Weighted clusters for the transverse-field Ising antiferromagnet on a six-coordinated cubic net, J = (0.8, 1), h = 1.5

Spins 1/2 with Pauli matrices X, Y, Z sit on an infinite six-coordinated cubic net. Its 3D cell has six sites (A1 to A6), and A6(−1,0,−1) is A6 shifted by (−1,0,−1) cells. Each cell's 18 bonds form two symmetry classes:
class 1, J₁ = 0.8: A1–A6, A1–A6(−1,0,−1), A2–A5, A2–A5(0,−1,−1), A3–A4, A3–A4(−1,−1,0) (making chains)
class 2, J₂ = 1: A1–A2, A1–A3, A1–A4, A1–A5(0,0,−1), A2–A3, A2–A4(0,−1,0), A2–A6, A3–A5, A3–A6(−1,0,0), A4–A5(0,0,−1), A4–A6(0,1,0), A5–A6(−1,0,0) (making a connected net)
H = Σ J ZᵢZⱼ − h Σ Xᵢ counts each bond once, with h = 1.5. Bound the ground-state energy per site, e.

Bounds are rounded outwards (lower ones down, upper ones up). Unless stated otherwise, gaps and percentages come from the printed numbers.

Let z₁, z₂ be the means of ⟨ZZ⟩ over each class and x that of ⟨X⟩ over the sites. Then e = 0.8 z₁ + 2z₂ − 1.5 x. A site's X term anticommutes with its half of its bonds, of norm 2.8. Their squares add, so e ≥ −√(1.5² + 2.8²) ≥ −3.1765.

Any state bounds e from above. These repeat a unit along the given cell vectors, perhaps with commuting or disjoint gates on top, so that interval arithmetic can evaluate them on the infinite lattice.
optimized unit | repeated by | e ≤
twelve unentangled spins | (1,1,2) (1,0,0) (0,1,0) | −1.6545
twelve spins with 36 commuting gates exp(−iθSᶻSᶻ), one a bond, in local axes | (1,1,2) (1,0,0) (0,1,0) | −1.7651
one 16-site and one 8-site cluster | (1,2,0) (1,1,2) (1,0,0) | −1.7293
one 13-site and one 11-site cluster joined by five 4-site gates | (1,2,1) (1,0,1) (1,0,−1) | −1.7731

For Anderson's cluster bound, spread one cell's total couplings, 4.8 for z₁, 12 for z₂ and −9 for x, over the matching terms in a cluster, to make an operator W. Averaged over its symmetry copies, ⟨W⟩ = 6e in the ground state, so e ≥ λ/6 for its lowest eigenvalue λ. The weights can be tuned, and other terms added with weights that cancel over equivalent places, since neither changes that average. These are six of 50 clusters tried with tuned weights, each the best trade-off of bound and simplicity in its size range, except IV, picked as a weaker contrast:
I, a class-2 bond with three of its eight neighbours: A1, A2, A3, A6, A4
II, A1 with its six neighbours: A1, A3, A4, A2, A5(0,0,−1), A6, A6(−1,0,−1)
III, A1 with its six neighbours and two further sites: A1, A3, A4, A2, A5(0,0,−1), A6, A6(−1,0,−1), A5, A2(0,1,0)
IV, a class-2 triangle with six of its nine neighbours: A1, A2, A3, A4, A5, A6, A4(−1,−1,0), A5(0,−1,−1), A6(−1,0,−1)
V, A1 with its six neighbours and four further sites: A1, A3, A4, A2, A5(0,0,−1), A6, A6(−1,0,−1), A5, A2(0,1,0), A6(−1,0,0), A6(0,1,0)
VI, a class-2 triangle with its nine neighbours: A1, A2, A3, A4, A5, A6, A4(0,−1,0), A5(0,0,−1), A6(−1,0,0), A4(−1,−1,0), A5(0,−1,−1), A6(−1,0,−1)

The table has certified lower bounds on e, with the number of free weights in brackets. The gap is from a row's best bound to the best trial state's energy, relative to that energy's magnitude, 1.7731.
cluster | sites | bonds by class | equal weights | tuned weights | added pair terms | added three-site terms | gap | seconds
I | 5 | 2+5 | −2.0509 | −1.9676 (9) | −1.9223 (22) | −1.9197 (49) | 8.3% | 0.2
II | 7 | 3+8 | −2.0280 | −1.9151 (7) | −1.8979 (18) | −1.8924 (43) | 6.7% | 0.4
III | 9 | 5+10 | −1.9663 | −1.8907 (10) | −1.8623 (34) | −1.8566 (126) | 4.7% | 12
IV | 9 | 6+6 | −2.1960 | −1.9144 (4) | −1.8842 (14) | −1.8815 (46) | 6.1% | 4
V | 11 | 5+14 | −1.9970 | −1.8833 (13) | −1.8575 (53) | not run | 4.8% | 10
VI | 12 | 6+15 | −1.9816 | −1.8717 (8) | −1.8531 (30) | not run | 4.5% | 17
On VI, tuned weights close 53% of the gap from −1.9816 and added pair terms 8.9%.

Number the sites of VI from 1 to 12. Each row's terms share its weight evenly.
for | terms | equal weight | mean in a ground state of that W | tuned weight
z₁ | 1–6, 2–5, 3–4 | 2.4 | −0.403 | 3.1
z₁ | 1–12, 2–11, 3–10 | 2.4 | −0.365 | 1.7
z₂ | 1–2, 1–3, 2–3 | 2.4 | −0.232 | 5.2
z₂ | 1–4, 2–6, 3–5 | 2.4 | −0.154 | 3.3
z₂ | 1–8, 2–7, 3–9 | 2.4 | −0.066 | 2.1
z₂ | 4–8, 5–9, 6–7 | 2.4 | −0.487 | 0.6
z₂ | 7–11, 8–12, 9–10 | 2.4 | −0.341 | 0.8
x | 1, 2, 3 | −2.25 | 0.719 | −7.2
x | 4, 5, 6 | −2.25 | 0.758 | −1.2
x | 7, 8, 9 | −2.25 | 0.793 | −0.4
x | 10, 11, 12 | −2.25 | 0.828 | −0.2
Equal weights let z₂ be −0.487 on 4–8 but −0.066 on the equivalent 1–8. Tuning gives these two terms the weights 0.20 and 0.70, and both means become −0.219 in a mixture of the tuned W's lowest states. With these rounded weights, interval Cholesky factorization proves W ≥ −11.2311, so e ≥ −1.8719. The table's −1.8717 comes from a separate certificate, with the weights tuned to seven decimals.

That optimum still tells apart operators that the lattice makes equivalent. Added terms equalize the sets (a), (b) and (c) in turn, each the best of up to four tried, using seven of the 22 further free weights.
set | added terms | mean just before its turn | weight
(a) | Y₁Y₂, Y₁Y₃, Y₂Y₃ | 0.178 | 0.01
(a) | Y₁Y₄, Y₂Y₆, Y₃Y₅ | 0.195 | 0.82
(a) | Y₁Y₈, Y₂Y₇, Y₃Y₉ | 0.162 | −0.52
(a) | Y₄Y₈, Y₅Y₉, Y₆Y₇ | 0.093 | −0.67
(a) | Y₇Y₁₁, Y₈Y₁₂, Y₉Y₁₀ | 0.308 | 0.36
(b) | Y₁Y₅, Y₂Y₄, Y₃Y₆ | −0.076 | −0.03
(b) | Y₁Y₇, Y₂Y₉, Y₃Y₈ | −0.034 | 0.38
(b) | Y₄Y₁₂, Y₅Y₁₀, Y₆Y₁₁ | −0.209 | −0.35
(c) | Z₁Z₁₁, Z₂Z₁₀, Z₃Z₁₂ | −0.038 | 0.12
(c) | Z₄Z₅, Z₄Z₆, Z₅Z₆ | −0.108 | −0.12
The eleven earlier weights are now 3.03, 1.77, 5.53, 3.62, 1.75, −0.06, 1.16, −7.33, −0.74, −0.56, −0.37. With this rounding, W ≥ −11.1275, so e ≥ −1.8546, a gain of 0.0173. With unrounded weights, the three steps bring 59.7%, 35.5% and 4.8% of the gain. The table's −1.8531 comes from a separate certificate, with all 30 free weights tuned to seven decimals.

The best lower bound is the table's entry for VI with added pair terms, whose certificate isn't printed. So −1.8531 ≤ e ≤ −1.7731, which is 0.1186 to 0.1986 below the unentangled state's −1.6545.
uncertified mean | optimum of cluster VI | best trial state | difference × coefficient in e
z₁ | −0.2538 | −0.1653 | 0.0708
z₂ | −0.2162 | −0.1942 | 0.0440
x | 0.8118 | 0.8350 | −0.0348
The last column adds up to 0.0800, which is cluster VI's gap.

Retuning cluster V, without added terms, at other values of h gives these bounds, beside its uncertified means:
h | e ≥ | z₁ | z₂ | x
0 | −0.9334 | −0.33 | −0.33 | −0.004
0.5 | −1.1808 | −0.34 | −0.31 | 0.57
1 | −1.5014 | −0.34 | −0.26 | 0.71
2 | −2.3055 | −0.26 | −0.18 | 0.87
2.5 | −2.7521 | −0.21 | −0.15 | 0.91
3.5 | −3.6852 | −0.15 | −0.12 | 0.95
Used as a trial state at another h, the original ground state has energy e + (−x)(h − 1.5), which can't be below that row's bound. Since e ≤ −1.7731, h = 3.5 gives x ≤ (−3.6852 + 1.7731)/(−2) ≤ 0.957 and h = 0.5 gives x ≥ (−1.1808 + 1.7731)/1 ≥ 0.592.